13 repelling beads joined by 15 springs

Classical beads a to m move in three dimensions. Each of the springs ab, bc, bh, cd, ck, de, ef, el, fg, fh, hi, ij, im, jk, jl has the energy r²/2, and each of the 78 pairs of beads adds 1/r, r being their distance. Springs can cross. Enclose the lowest energy E₀.

Bounds are rounded outwards (lower ones down, upper ones up), the best c down, and energies in other dimensions up. Gaps come from the printed bounds.

For any w > 0, 1/r ≥ m(w) − wr²/2 with m = (3/2)w^(1/3), and equality at w = 1/r³. Giving each pair a weight w leaves Σ m(w) plus a quadratic form in the positions, with the matrix Ω = L − L(w), where L is the springs' graph Laplacian and L(w) that of the weights. So Ω ⪰ 0 proves E₀ ≥ Σ m(w).

Equal weights. The degrees are 1, 3, 3, 2, 3, 3, 1, 3, 3, 3, 2, 2, 1, and det(λ − L) = λ(λ⁴ − 9λ³ + 26λ² − 27λ + 8)²(λ⁴ − 12λ³ + 47λ² − 66λ + 26). Its lowest nonzero root, 0.4915, must cover the eigenvalue 13w of L(w), so w = 0.0378 (rounded down) and E₀ ≥ 39.26.

Paths. There are 15, 24, 24, 12, 3 pairs at graph distances D = 1, 2, 3, 4, 5. Try w = c/D³. By Cauchy–Schwarz a pair's r² is at most D times the sum of r² along a shortest path, so it loads each spring there by c/D², shared equally among such paths. The loads, divided by c, are
bh fh hi: 1 + 4/4 + 7/9 + 5/16 + 1/25 = 3.1303
bc ef ij: 1 + 4/4 + 5/9 + 3/16 + 1/25 = 2.7831
cd ck de el jk jl: 1 + 3/4 + 4/9 + 2/16 + 1/25 = 2.3594
ab fg im: 1 + 2/4 + 4/9 + 4/16 + 1/25 = 2.2344
Loads up to 1 keep Ω ⪰ 0, so c ≈ 0.3195. The unrounded c gives m ≈ 1.0254, 0.5127, 0.3418, 0.2564, 0.2051 and E₀ ≥ 39.58. Testing Ω directly allows c = 0.4747, for 45.16.

Free weights. E is convex in the Gram matrix of the beads, so its minimum in 12 dimensions is easy to find, and its unrounded distances give the best w, here rounded down.
pairs | D | r | w | m
ab fg im | 1 | 1.319 | 0.435 | 1.13655
bc ef ij | 1 | 1.505 | 0.293 | 0.99628
bh fh hi | 1 | 1.612 | 0.238 | 0.92957
cd ck de el jk jl | 1 | 1.391 | 0.371 | 1.07783
ac eg jm | 2 | 2.547 | 0.0605 | 0.58886
ah gh hm | 2 | 2.733 | 0.0489 | 0.54852
bd bk df fl ik il | 2 | 2.445 | 0.0683 | 0.61315
bf bi fi | 2 | 2.724 | 0.0494 | 0.55039
ce cj ej | 2 | 2.326 | 0.0794 | 0.64471
ch eh hj | 2 | 2.276 | 0.0848 | 0.65901
dk dl kl | 2 | 2.180 | 0.0965 | 0.68802
ad ak dg gl km lm | 3 | 3.532 | 0.0226 | 0.42409
af ai bg bm fm gi | 3 | 3.815 | 0.018 | 0.39311
be bj cf ci ei fj | 3 | 2.933 | 0.0396 | 0.51128
cl dj ek | 3 | 2.647 | 0.0539 | 0.56661
dh hk hl | 3 | 2.644 | 0.054 | 0.56696
ae aj cg cm em gj | 4 | 4.175 | 0.0137 | 0.35892
ag am gm | 4 | 4.704 | 0.0096 | 0.31880
bl di fk | 4 | 3.452 | 0.0243 | 0.43447
al dm gk | 5 | 4.768 | 0.00922 | 0.31453
Ω has the diagonal 0.319, 1.659, 1.5, 0.742, 1.5, 1.659, 0.319, 1.723, 1.659, 1.5, 0.742, 0.742, 0.319, and exact elimination finds only the positive pivots 0.319, 0.657, 0.942, 0.419, 0.716, 1.14, 0.07, 0.182, 0.173, 0.191, 0.003, 0.001. So E₀ ≥ 47.100. Weights of 14 digits (0.01 s) give 47.122906, and with the best of 150 descents in 3D,
47.122906 ≤ E₀ ≤ 47.122907.

Relative to the upper bound, the gap is 17% with equal weights, 16% with paths, 4.2% with the best c and under 0.0001% with free weights. The relaxed optimum spans 3 dimensions (numerically), with Σx² = 19.9, 19.9, 14.8 along its principal axes. The best energies found in 1D (67.8870) and in 2D (50.3040) obey the same bound.